Ising model on the NbO net, with J₁, J₂, W and h

The infinite NbO net consists of the integer points (x, y, z) with one or two odd coordinates, with metric R² = x² + y² + z². Each site has a spin σ = ±1, and H = Σ J σᵢσⱼ + Σ W σᵢσⱼσₖ − Σ h σᵢ, counting each pair once, with couplings labelled by symmetry class. W acts on every image of the right triangle (1,0,0), (0,1,0), (1,1,0) (4 per site).

class | R² | example | pairs per site
1 | 1 | (1,0,0) to (1,1,0) | 2
2 | 2 | (1,0,0) to (0,1,0) | 4

Bound the ground-state energy per site, E₀, for (J₁, J₂, W, h) = (−5, 5, 2, 1), (4, 3, −2, 21) and (8, −3, 1, 5).

With spatial averages M = ⟨σ⟩, C = ⟨σᵢσⱼ⟩ and T = ⟨σᵢσⱼσₖ⟩, the energy per site is E = 2J₁C₁ + 4J₂C₂ + 4WT − hM. An inequality that holds in every state of a small cluster can be averaged over all the cluster's symmetry images. That makes it a linear constraint on these moments in any configuration, periodic or not. Below, a, b, c, … are the values on a cluster's sites, in order, and brackets give the classes of their pairs. Each step adds a constraint that the last optimum violates, and minimizes E again. The steps were picked from a wider search, with the final certificate known.

For (−5, 5, 2, 1), E = −M − 10C₁ + 20C₂ + 8T. Term by term, E ≥ −39 at the moments (M, C₁, C₂, T) = (1, 1, −1, −1).
On the pair a (1,0,0), b (0,1,0) [in class 2], L₁ = ⟨(1−a)(1−b)⟩ = 1 − 2M + C₂ ≥ 0. It was −2 at the last optimum; now linear programming gives E ≥ −38 at (0, 1, −1, −1).
On the equilateral triangle a (1,0,0), b (0,1,0), c (0,0,1) [all pairs in class 2], ⟨(a+b+c)²⟩ = 3 + 6C₂ ≥ 1, as the sum is odd, so L₂ = 1 + 3C₂ ≥ 0. It was −2; now E ≥ −25 at (1/3, 1, −1/3, −1).
On (1,0,0), (0,1,0), (1,1,0) [ac, bc in class 1; ab in 2], (a+b−c)² ≥ 1 gives L₃ = 1 − 2C₁ + C₂ ≥ 0. It was −4/3; now E ≥ −55/3 at (1/3, 1/3, −1/3, −1).
On (1,0,0), (0,1,0), (1,1,0) [ac, bc in 1; ab in 2; abc in T], L₄ = ⟨(1−a)(1−b)(1+c)⟩ = 1 − M − 2C₁ + C₂ + T ≥ 0. It was −4/3; now E ≥ −17 at (−1, 1/3, −1/3, −1).
On the sites of L₁, L₅ = ⟨(1+a)(1+b)⟩ = 1 + 2M + C₂ ≥ 0. It was −4/3; now E ≥ −43/3 at (−1/3, 0, −1/3, −1).
On the sites of L₄, L₆ = ⟨(1+a)(1+b)(1+c)⟩ = 1 + 3M + 2C₁ + C₂ + T ≥ 0. It was −4/3; now E ≥ −37/3 at (−1/3, 1/3, −1/3, −1/3).
The certificate is E + 37/3 = (23/6)L₂ + (13/2)L₄ + (1/2)L₅ + (3/2)L₆, in which no term is negative. From above, a search of periodic cells suggests σ = +1 only at (0,0,1), (1,0,1), with periods (2,0,0), (0,2,0), (0,0,2) (6-site cell). Per cell 4 of 12 and 16 of 24 pairs are antiparallel, which matches the optimum, so E₀ = −37/3.
Relative to the ordering energy (a uniformly random configuration’s energy minus this one’s), 37/3, the gap went 216%, 208%, 103%, 49%, 38%, 16%, 0, and dropping one constraint reopens it to 62% (L₂), 49% (L₄) or 16% (L₆). Dropping just L₅ costs nothing. For general couplings the multipliers are (2J₁ + 8J₂ − 4W + h)/6 on L₂, (4W − J₁)/2 on L₄, (−2J₁ − 4W − h)/2 on L₅ and (J₁ + 4W)/2 on L₆. Varying h alone, the proof holds for −22 ≤ h ≤ 2. Above 2 the structure is beaten by σ = −1 only where y + z ≡ 0 mod 2 (3-site cell), with moments (1/3, −1/3, −1/3, −1).

For (4, 3, −2, 21), E = −21M + 8C₁ + 12C₂ − 8T. With L₁ to L₆, E ≥ −27 at (1/3, −1, −1/3, 1).
On the sites of L₃, (a+b+c)² ≥ 1 gives L₇ = 1 + 2C₁ + C₂ ≥ 0. It was −4/3; now E ≥ −25 at (1, −1, 1, 1).
On (1,0,0), (1,1,0) [in class 1], L₈ = ⟨(1−a)(1−b)⟩ = 1 − 2M + C₁ ≥ 0. It was −2; now E ≥ −65/3 at (1/3, −1/3, −1/3, 1).
On the sites of L₄, L₉ = ⟨(1−a)(1−b)(1−c)⟩ = 1 − 3M + 2C₁ + C₂ − T ≥ 0. It was −2; now E ≥ −35/3 at (1/9, 1/3, −1/3, 1).
On the sites of L₄, L₁₀ = ⟨(1+a)(1+b)(1−c)⟩ = 1 + M − 2C₁ + C₂ − T ≥ 0. It was −8/9; now E ≥ −11 at (1/3, 1/3, −1/3, 1/3).
The certificate is E + 11 = (1/2)L₂ + (5/2)L₃ + (29/4)L₉ + (3/4)L₁₀. Take σ = −1 only at (0,0,1), (0,1,1), with periods (2,0,0), (0,2,0), (0,0,2) (6-site cell). Per cell 4 of 12 and 16 of 24 pairs are antiparallel, which matches the optimum, so E₀ = −11.
Relative to the ordering energy, 11, the gap went 145%, 127%, 97%, 6.1%, 0, and dropping one constraint reopens it to 9.1% (L₂), 97% (L₉) or 6.1% (L₁₀). Dropping just L₃ costs nothing. As T = 1/3 + (1/6)L₂ + (1/2)L₃ − (1/4)L₉ − (3/4)L₁₀, any configuration within ε of E₀ has 1/3 − ε ≤ T ≤ 1/3 + (1/3)ε.

For (8, −3, 1, 5), E = −5M + 16C₁ − 12C₂ + 4T. With L₁ to L₁₀, E ≥ −197/7 at (1/7, −5/7, 1, −1).
On (1,0,0), (0,1,0), (1,1,0) [ab in class 2; abc in T], ⟨(1−a)(1+b)(1−c) + (1+a)(1−b)(1−c)⟩ = 2 − 2M − 2C₂ + 2T, so L₁₁ = 1 − M − C₂ + T ≥ 0. It was −8/7; now E ≥ −28 at (0, −1, 1, 0).
The certificate is E + 28 = (1/2)L₈ + 4L₁₁ + (31/2)(1 + C₁) + 8(1 − C₂). Take σ = −1 only where x + y + z ≡ 0 mod 2 (6-site cell). Per cell 12 of 12 and 0 of 24 pairs are antiparallel, which matches the optimum, so E₀ = −28.
Relative to the ordering energy, 28, the gap went 0.51%, 0, and dropping one constraint reopens it to 0.51% (L₁₁). Dropping just L₈ costs nothing. The simpler choice of σ = −1 only where y + z ≡ 0 mod 2 (3-site cell) has moments (1/3, −1/3, −1/3, −1), so the certificate's nonzero terms are 1 + C₁ = 2/3 and 1 − C₂ = 4/3, and it lies (31/2)·(2/3) + 8·(4/3) = 21 above the lower bound.

The searches whose results were kept took 1 s.